Bose–Hubbard model on the comb at filling 2

Each site of the infinite comb (a backbone of A sites, each with one B site hanging from it) holds any number of bosons, n = b†b. An A site (1/2 of all) has 2 backbone bonds and 1 tooth bond, and a B site has 1 tooth bond.
H = −Σ_backbone K_ij − ½ Σ_tooth K_ij + Σ u_i, with K_ij = b_i†b_j + h.c. and u = 15n(n − 1).
Bound e, the lowest energy per site at mean density ⟨n⟩ = 2.

Bounds and percentage ranges are rounded outwards (lower ends down, upper ends up). Gaps and other percentages come from the printed numbers.

Anderson's bound writes H as a sum of overlapping cluster Hamiltonians h, each at least its lowest level. A chemical potential handles the density: replacing u by v = u − 43n shifts e by −86. Each h conserves N = Σ n, so small N can be diagonalized (levels at or near the minimum are rounded down, to certified floors). For the tail of large N, h is bounded by a sum of one-site floors, since ±K_ij ≤ n_i + n_j.
A backbone bond has h = −K₁₂ + 0.4(v₁ + v₂). On |2, 2⟩, |3, 1⟩, |4, 0⟩ (symmetrized) it is [−44.8, −2√3, 0; −2√3, −32.8, −2; 0, −2, 3.2]. For N = 0…4 the lowest levels are 0, −18.2, −34.7246, −41.7149, −45.73371. For whole n the floor is 6n² − 24.2n ≥ 5n − 34.4 on each end, so h ≥ 5N − 68.8, which is at least −43.8 from N = 5 on.
A tooth bond, from A to B, has h = −½K₁₂ + 0.2v₁ + v₂. For N = 0…4 the lowest levels are 0, −43.0073, −56.1111, −64.7243, −67.36656. For whole n the floor is 3n² − 12.1n ≥ 3n − 18.3 on A and 15n² − 58.5n ≥ 3n − 63 on B, so h ≥ 3N − 81.3, which is at least −66.3 from N = 5 on.
So e ≥ 86 + 1/2 × (−45.73371) + 1/2 × (−67.36656) ≥ 29.4498.

For the star of bonds around an A site, let h be 0.87u − 38.7n at the centre, plus the mean of 0.13u − 6n − K over its 2 backbone neighbours, plus u − 44.7n − 0.5K for its tooth neighbour. For N = 0…11 the lowest levels are 0, −44.7415, −83.4504, −98.5379, −110.9106, −114.0842, −117.0829, −118.3824, −119.37062, −118.7975, −117.7944, −115.3565. For whole n the floor is 13.05n² − 53.25n ≥ 4n − 62.3 on the centre, 0.975n² − 4.475n ≥ 4n − 18.3 on each of 2 tips and 15n² − 60.2n ≥ 4n − 68.4 on one tip, so h ≥ 4N − 167.3, which is at least −119.3 from N = 12 on. The stars add up to H with u replaced by u − 44.7n, so e ≥ 89.4 + 1/2 × (−119.37062) ≥ 29.7146.

Trial states bound e from above. The best Gutzwiller product of one-site states that was found has n = 2. On-site energy 30 and hopping 0 give e ≤ 30.0000. Products of clusters of 2 and 1 sites, holding 1/2 of the backbone bonds, give 29.9012. A pair gas starts from n = 2 everywhere, with energy 30. Exciting a bond to (|3, 1⟩ + |1, 3⟩)/√2 costs Δ = 30, with matrix element τ = 2√3 and √3 on backbone and tooth bonds. Let ψ be the square root of a distribution that excites disjoint bonds with weight y² each, y = 0.11 and 0.056. As ψ ≥ 0 and no off-diagonal element of H is positive, other hops can be dropped, and a bond that is excited with probability w adds at most w(Δ − 2τ/y). The monomer–dimer recursion gives w ≥ 0.011607 and 0.0030536. With 1/2 and 1/2 bonds per site that adds at most −0.2400, so e ≤ 29.7600. Matrix-product states of bond dimension 2, 4, 8 and 12 give 29.8720, 29.7501, 29.7505 and 29.7507.

In the table, a cluster's bonds first have equal weights within a class, each with its share of its ends. Then each u, n and bond gets its own weight. The chemical potential is optimized for every entry. Sectors up to the listed N (lower for a row's smaller clusters) are certified one by one, on symmetric states, which hold the lowest level by Perron–Frobenius. A double star is a bond and every bond that touches it. Gaps from the reweighted bounds to 29.7501 are relative to T = 0.500, the size of the hopping energy in the matrix-product state.
clusters | sites | N ≤ | states in the largest sector | e ≥ (equal) | e ≥ (reweighted) | gap | seconds
bonds | 2, 2 | 24 | 25 | 29.4504 | 29.5179 | 46% | 0.3
stars | 4 | 12 | 252 | 29.6849 | 29.7147 | 7.1% | 0.3
sections 2 sites long | 4 | 12 | 231 | 29.5663 | 29.5663 | 37% | 0.1
sections 3 sites long | 6 | 17 | 13332 | 29.6771 | 29.7184 | 6.3% | 7
double stars | 6, 4 | 21 | 32890 | 29.6958 | 29.7419 | 1.6% | 19

Once averaged over the lattice's symmetries, a state has the same ⟨n⟩, ⟨u⟩ and ⟨K⟩ throughout each class, and reweighting exploits that. The optimum of the equally weighted double stars has these uncertified averages (leaving out a cluster whose bonds' best weights are nearly 0, where any missing share lies):
part | averages | its best share of the class's u or K
α: 2 A sites of degree 3 | ⟨n⟩ = 2.00, ⟨u⟩ = 30.56 | 0.97
β: 2 A sites of degree 1 | ⟨n⟩ = 2.00, ⟨u⟩ = 30.34 | 0.02
γ: 2 B sites of degree 1 | ⟨n⟩ = 2.00, ⟨u⟩ = 30.07 | 0.99
1 backbone bond α–α | ⟨K⟩ = 0.73 | 0.50
2 backbone bonds α–β | ⟨K⟩ = 1.02 | 0.49
2 tooth bonds α–γ | ⟨K⟩ = 0.48 | 0.99
After reweighting, ⟨u⟩ = 30.49 on A sites, ⟨u⟩ = 30.06 on B sites, ⟨K⟩ = 0.85 on backbone bonds and ⟨K⟩ = 0.41 on tooth bonds. Leaving the weights of n, of u or of the bonds unoptimized gives 29.7063, 29.7012 or 29.7197. With all weights free, also making equivalent sites agree on every P(n) up to n = 5 gives 29.7424. Thus 29.7424 ≤ e ≤ 29.7501, and the Gutzwiller bound is too high by 49% to 52% of T.

With the hopping scaled by s, using reweighted stars:
s | e ≥ | Gutzwiller e ≤ | its largest |⟨b⟩|
1/4 | 29.9837 | 30.0000 | 0
1/2 | 29.9328 | 30.0000 | 0
3/4 | 29.8440 | 30.0000 | 0
5/4 | 29.5436 | 30.0000 | 0
3/2 | 29.3305 | 29.9947 | 0.37
2 | 28.7846 | 29.7211 | 0.86
As e is concave in s, the true hopping energy at s = 1 is at least (29.5436 − 29.7501)/0.25 = −0.826 and at most (29.7501 − 29.844)/0.25 = −0.3756.